Ground-state bootstrap of a Kerr oscillator with two-photon driving

A bosonic mode a has, with no cut-off on the number of quanta,
  H = 0.25a†³a³ + 0.5a†²a² − 3(a†² + a²).
Bound its lowest eigenvalue E₀ on both sides.

Bounds, including derived ones, are rounded outwards (lower ones down, upper ones up). Widths and growth factors come from the printed numbers, and keep two significant digits.

Means are taken in a ground state, averaged over a → −a and complex conjugation, so they are real. The equation of motion is
  [a, H] = 0.75a†²a³ + a†a² − 6a†
For y(m, n) = ⟨a†ᵐaⁿ⟩, stationarity is the recursion
  0.75(m − n) y(m + 2, n + 2) + 0.25(m − n)(3m + 3n + 1) y(m + 1, n + 1) + 6n y(m + 1, n − 1) + 0.25(m − n)(m² + mn + n² − m − n) y(m, n) − 6m y(m − 1, n + 1) + 3n(n − 1) y(m, n − 2) − 3m(m − 1) y(m − 2, n) = 0
Some of its first cases, as ⟨[O, H]⟩ = 0, are
  O = a²: 1.5⟨a†²a⁴⟩ + 3.5⟨a†a³⟩ + ⟨a²⟩ − 12⟨a†a⟩ − 6 = 0
  O = a†a³: 1.5⟨a†³a⁵⟩ + 6.5⟨a†²a⁴⟩ + 6⟨a⁴⟩ + 4.5⟨a†a³⟩ − 18⟨a†²a²⟩ − 18⟨a†a⟩ = 0
  O = a⁴: 3⟨a†²a⁶⟩ + 13⟨a†a⁵⟩ + 12⟨a⁴⟩ − 24⟨a†a³⟩ − 36⟨a²⟩ = 0
  O = a†a⁵: 3⟨a†³a⁷⟩ + 19⟨a†²a⁶⟩ + 6⟨a⁶⟩ + 25⟨a†a⁵⟩ − 30⟨a†²a⁴⟩ − 60⟨a†a³⟩ = 0
No operator lowers the ground energy, so ⟨O†[H, O]⟩ ≥ 0:
  O = a: −0.75⟨a†³a³⟩ − ⟨a†²a²⟩ + 6⟨a²⟩ ≥ 0
  O = a†: 0.75⟨a†³a³⟩ + 3.25⟨a†²a²⟩ − 6⟨a²⟩ + 2⟨a†a⟩ ≥ 0
  O = a†a: 12⟨a²⟩ ≥ 0
  O = a²: −1.5⟨a†⁴a⁴⟩ − 3.5⟨a†³a³⟩ + 12⟨a†a³⟩ − ⟨a†²a²⟩ + 6⟨a²⟩ ≥ 0
  O = a†²: 1.5⟨a†⁴a⁴⟩ + 15.5⟨a†³a³⟩ − 12⟨a†a³⟩ + 40⟨a†²a²⟩ − 30⟨a²⟩ + 25⟨a†a⟩ + 2 ≥ 0

For a short certificate, H equals −8.57 + Σ v†Gv, where the positive pivots of G's Gaussian elimination show that it is a sum of squares:
  v = (a², a†a, 1), G = [0.7896, 0.219, −2.349; 0.219, 0.0614, −0.6537; −2.349, −0.6537, 7], pivots ≈ 0.79, 6.6×10⁻⁴, 0.0046
    v†Gv = 0.219(a†³a + a†a³) + 0.851a†²a² − 2.349(a†² + a²) − 1.246a†a + 7
  v = (a†a², a†²a, a, a†), G = [0.207, 0, −0.155, −0.335; 0, 0.043, 0.116, −0.21; −0.155, 0.116, 0.43, −0.316; −0.335, −0.21, −0.316, 1.57], pivots ≈ 0.21, 0.043, 0.0010, 0.0022
    v†Gv = 0.25a†³a³ − 0.219(a†³a + a†a³) − 0.351a†²a² − 0.651(a†² + a²) + 1.246a†a + 1.57
So E₀ ≥ −8.57.

By themselves, squares O†O with O above degree 3 add nothing, since their leading terms can't cancel. They count in the rows that impose both ⟨O†O⟩ ≥ 0 and ⟨O†[H, O]⟩ ≥ 0. The table has the least and greatest ⟨H⟩ that the constraints allow, for all O up to a degree, from exactly checked semidefinite duals. The width between them is relative to 0.274, the best upper bound's gain over the best coherent state, whose energy is about −8.121.

constraints | free moments | lower | upper | width | seconds
squares only | 9 | −8.447 | none | — | 0.03
both, degree 3 | 11 | −8.447 | −7.442 | 3.7 | 0.08
both, degree 4 | 14 | −8.408 | −8.339 | 0.25 | 0.1
both, degree 5 | 17 | −8.395181500 | −8.357 | 0.14 | 0.2
both, degree 6 | 20 | −8.395181500 | −8.3927 | 0.0091 | 0.3
both, degree 7 | 23 | −8.395181500 | −8.395181499 | 3.6×10⁻⁹ | 0.6

A trial state with 70 oscillator states gives E₀ ≤ −8.395181499. With constraints left out at degree 6, and a looser tolerance that alone can cost up to 3×10⁻⁹, each bound's distance from the opposite end of the best interval, [−8.395181500, −8.395181499], grows by the factor in brackets:

restriction | lower | upper
O above degree 3 only annihilates | −8.422 (×2.7×10⁷) | −8.337 (×23)
O above degree 3 has at most one creation operator | −8.3951872 (×5700) | −8.354 (×17)
⟨O†[H, O]⟩ ≥ 0 only to degree 5, stationarity kept | −8.395181501 (×2.0) | −8.358 (×15)
⟨O†O⟩ only to degree 5 | −8.395181502 (×3.0) | −8.358 (×15)

With ⟨H⟩ at most the trial state's energy, the constraints bound other means, beside uncertified values.

mean of | certified at degree 6 | an optimum with squares only
a†a | [2.38550, 2.38551] | 2.39
a†²a² | [5.33366, 5.33367] | 5.41
a†² + a² | [4.56430, 4.56431] | 4.58

The best coherent state, rounded to a = 1.5, gives E₀ ≤ −8.121. On the Fock states |0⟩, |2⟩, |4⟩, |6⟩, |8⟩,
  H = [0, −3√2, 0, 0, 0; −3√2, 1, −6√3, 0, 0; 0, −6√3, 12, −3√30, 0; 0, 0, −3√30, 45, −6√14; 0, 0, 0, −6√14, 112],
and the vector (0.51, 1, 0.7, 0.23, 0.04) gives E₀ ≤ −8.3902. The ratio ⟨a†²a²⟩/⟨a†a⟩² is in [0.9372, 0.9373], so the number distribution is narrower than Poisson's.